Slowest relaxation of a stirred mixture of 3 species

N particles react by
2A ⇌ 2B, k = 4 forward, 1 back
A + B ⇌ 2B, k = 2 forward, 1 back
A + B ⇌ 2C, k = 1 forward, 2 back
A + C ⇌ 2B, k = 12 forward, 3 back
2B ⇌ B + C, k = 1 forward, 2 back
at rates k·nn′/N, or k·n(n − 1)/N for like reactants. Bound the master equation's least nonzero decay rate Δ, over all compositions, as N → ∞.

All bounds are rounded outwards (lower ones down, upper ones up). The percentage width comes from the printed bounds.

Write dp/dt = −Hp/N. Detailed balance holds at A:B:C = 1:2:1, so H is similar to a sum of positive terms hᵢⱼ, one for each pair of particles. Two particles: H = [[8,0,0,−2,0,0], [0,3,0,−2,0,−4], [0,0,12,−6,0,0], [−8,−2,−12,12,−2,0], [0,0,0,−2,2,0], [0,−1,0,0,0,4]] on AA,AB,AC,BB,BC,CC. So a pair term has norm at most 21.338.

Upper bounds. The fractions obey a′ = −8a² − 3ab − 12ac + 6b² + 2c², b′ = 8a² + ab + 24ac − 10b² + 2bc + 2c², c′ = 2ab − 12ac + 4b² − 2bc − 4c². Near an equilibrium, linear observables are eigenfunctions up to an error of order 1/√N, so each nonzero eigenvalue x of the linearized dynamics is at least Δ. Its matrix is minus the Jacobian. For example, by composition A:B:C,
1:2:1 has [[34,−21,8], [−42,37,−32], [8,−16,24]]/4, x(4x² − 95x + 376) = 0, so Δ ≤ (95 − √3009)/8 ≤ 5.0183.

Lower bounds. H² sums products of pair terms that coincide (≥ 0), share one particle (T) or are disjoint (R ≥ 0). If T + tR ≥ κH for n particles and some fixed t, averaging over the n-subsets of N particles gives T + tR(n − 3)/(N − 3) ≥ κH(N − 2)/(n − 2). For large N the left side is at most H², so Δ ≥ κ/(n − 2). For n = 3, κ is the least generalized eigenvalue away from the zero mode. On the class of connected states on which H acts:
AAA,AAB,AAC,ABB,ABC,ACC,BBB,BBC,BCC,CCC: H = [[24,0,0,−2,0,0,0,0,0,0], [0,14,0,−2,0,−4,−6,0,0,0], [0,0,32,−6,0,0,0,−2,0,0], [−24,−4,−24,18,−2,0,−6,0,−4,0], [0,0,0,−2,17,0,−18,−2,0,−12], [0,−2,0,0,0,28,0,−6,0,0], [0,−8,0,−4,−12,0,36,−4,0,0], [0,0,−8,0,−2,−24,−6,16,−4,0], [0,0,0,−2,0,0,0,−2,8,0], [0,0,0,0,−1,0,0,0,0,12]], T = [[384,0,0,−44,0,0,12,0,8,0], [0,146,0,−18,48,−140,−168,40,8,0], [0,0,672,−156,0,0,48,−56,24,0], [−528,−36,−624,286,6,8,−174,76,−76,24], [0,96,0,6,284,0,−498,12,8,−264], [0,−70,0,2,0,484,48,−120,0,0], [96,−224,128,−116,−332,128,888,−128,24,144], [0,80,−224,76,12,−480,−192,196,−40,0], [48,8,48,−38,4,0,18,−20,44,0], [0,0,0,2,−22,0,18,0,0,96]], κ = 2.832
So Δ ≥ 2.83.

Lower bounds on Δ as n grows. Knabe's version uses only the n-particle gap ε and the pair term's norm, and the other columns are κ/(n − 2):
n | largest matrix | gap ε of H ≥ | Knabe (ε − 21.338)/(n − 2) | t = 0 | t = 1 | t = 100 | seconds
3 | 10 | 7.336 | none | 2.83 | 2.83 | 2.83 | 0.02
4 | 15 | 14.43 | none | 3.91 | 4.29 | 4.990 | 0.02
5 | 21 | 19.6 | none | 4.29 | 4.56 | 5.005 | 0.03
7 | 36 | 29.7 | 1.6724 | 4.52 | 4.75 | 5.0118 | 0.03
10 | 66 | 44.78 | 2.93 | 4.65 | 4.85 | 5.0145 | 0.04
15 | 136 | 69.89 | 3.73 | 4.74 | 4.919 | 5.0160 | 0.1
25 | 351 | 120 | 4.28 | 4.80 | 4.962 | 5.0170 | 0.7

So 5.0170 ≤ Δ ≤ 5.0183, a width of 0.026% of the upper bound. A worst state (uncertified) at n = 25, t = 100 has mean composition 26:48:26%, against 25:50:25% for the best equilibrium above.